The mixture A₄B₃C₂ in a two-dimensional trap, with Coulomb forces

Four bosons A of mass 2, three bosons B of mass 1 and two bosons C of mass 4 move in ℝ², each with p²/2m + ½mx² (ħ = ω = 1). A pair at distance r has V = 2.25/r for AA, V = 0.75/r for AB, V = 0.75/r for AC, V = 0.25/r for BB, V = 0.25/r for BC and V = 0.25/r for CC. E is the ground-state energy.

Bounds, including those on the pairs' levels, are rounded outwards (lower ones down, upper ones up). The gap and its percentage come from the printed numbers.

The total mass is 8 + 3 + 8 = 19. Post's identity makes H − 1 a sum of pair terms ½wp² + ½kr² + V, with k = mm′/19 and w = (m + m′)²/(19mm′). Bazley's projection certifies their levels.
pair | number | k | w | √(wk) | first order | level ≥
AA | 6 | 4/19 | 4/19 | 0.2105 | 0.2105 + 3.9880 | 1.7131
AB | 12 | 2/19 | 9/38 | 0.1579 | 0.1579 + 1.0854 | 0.7191
AC | 8 | 8/19 | 9/38 | 0.3158 | 0.3158 + 1.5350 | 1.1954
BB | 3 | 1/19 | 4/19 | 0.1053 | 0.1053 + 0.3133 | 0.3109
BC | 6 | 4/19 | 25/76 | 0.2632 | 0.2632 + 0.3963 | 0.5680
CC | 1 | 16/19 | 4/19 | 0.4211 | 0.4211 + 0.6267 | 0.9043
So E ≥ 1 + 6 × 1.7131 + 12 × 0.7191 + 8 × 1.1954 + 3 × 0.3109 + 6 × 0.5680 + 0.9043 = 34.7160.

The internal kinetic energy of A₄, B₃ and C₂ can be reshared, since any normalized mix of pᵢ − P/N, pⱼ − P′/N′ and two species' relative momentum is conjugate to r, with P and P′ their total momenta. A share s from N bosons of total mass M gives like pairs w = 4s/M, and n unlike pairs √w = Σ√(s(N − 1)²/Mn) + √((M + M′)²/19MM′n). A gives 0.43 (was 8/19) to AA, 0.16 (was 3/19) to AB and 0.41 (was 8/19) to AC; B gives 0.45 (was 8/19) to AB, 0.16 (was 3/19) to BB and 0.39 (was 8/19) to BC; C gives 0.45 (was 8/19) to AC, 0.15 (was 3/19) to BC and 0.4 (was 8/19) to CC (1.3 s to optimize).
pair | w, rounded down | √(wk) | first order | level ≥
AA | 0.43 × 1/2 ≥ 0.21500 | 0.2128 | 0.2128 + 3.9671 | 1.7150
AB | [√(0.16 × 3/32) + √(0.45 × 1/9) + √(121/5472)]² ≥ 0.24481 | 0.1605 | 0.1605 + 1.0765 | 0.7213
AC | [√(0.41 × 9/64) + √(0.45 × 1/64) + √(1/38)]² ≥ 0.23638 | 0.3155 | 0.3155 + 1.5357 | 1.1952
BB | 0.16 × 4/3 ≥ 0.21333 | 0.1060 | 0.1060 + 0.3123 | 0.3115
BC | [√(0.39 × 2/9) + √(0.15 × 1/48) + √(121/2736)]² ≥ 0.31426 | 0.2572 | 0.2572 + 0.4009 | 0.5635
CC | 0.4 × 1/2 ≥ 0.20000 | 0.4104 | 0.4104 + 0.6347 | 0.8961
Now E ≥ 1 + 6 × 1.7150 + 12 × 0.7213 + 8 × 1.1952 + 3 × 0.3115 + 6 × 0.5635 + 0.8961 = 34.7188.

From above take exp(−½Σar²), with a = −0.054 for AA, 0.013 for AB, 0.25 for AC, 0.025 for BB, 0.16 for BC and 0.47 for CC. A pair has ⟨r²⟩ = R and ⟨1/r⟩ = √(π/R), where R is its resistance in a network of conductances a. Modes within A have stiffness −4 × 0.054 + 3 × 0.013 + 2 × 0.25 = 0.323, within B have stiffness 4 × 0.013 + 3 × 0.025 + 2 × 0.16 = 0.447 and within C have stiffness 4 × 0.25 + 3 × 0.16 + 2 × 0.47 = 2.42. Energies are rounded up.
pair | R | (1/2)a(1/m + 1/m′) | (1/2)kR | ⟨V⟩ | all such pairs
AA | 2/0.323 ≈ 6.192 | −0.0270 | 0.6518 | 1.6027 | 13.3650
AB | (3/4)/0.323 + (2/3)/0.447 + 1/0.8046 ≈ 5.056 | 0.0098 | 0.2662 | 0.5912 | 10.4064
AC | (3/4)/0.323 + (1/2)/2.42 + 1/2.134 ≈ 2.997 | 0.0938 | 0.6310 | 0.7679 | 11.9416
BB | 2/0.447 ≈ 4.474 | 0.0250 | 0.1178 | 0.2095 | 1.0569
BC | (2/3)/0.447 + (1/2)/2.42 + 1/1.104712 ≈ 2.6032 | 0.1000 | 0.2741 | 0.2747 | 3.8928
CC | 2/2.42 ≈ 0.8264 | 0.1175 | 0.3480 | 0.4875 | 0.9530
With the centre of mass, E ≤ 42.6157.

So 34.7188 ≤ E ≤ 42.6157. The gap 7.8969 is 31% of the trial state's Σ|⟨V⟩| = 25.6, and resharing gained little. Gaussians of the unrounded widths overshoot the reshared levels by totals of 3.3412 for AA, 1.9237 for AB, 1.9451 for AC, 0.1189 for BB, 0.2739 for BC and 0.0604 for CC, leaving 0.2337 for the trial state's extra kinetic energy and rounding.

Scaling every V gives:
V for AB | A's share to AB | Post | reshared | upper
0.15/r | 0.15 | 16.754 | 16.760 | 18.029
3/r | 0.16 | 75.873 | 75.874 | 102.264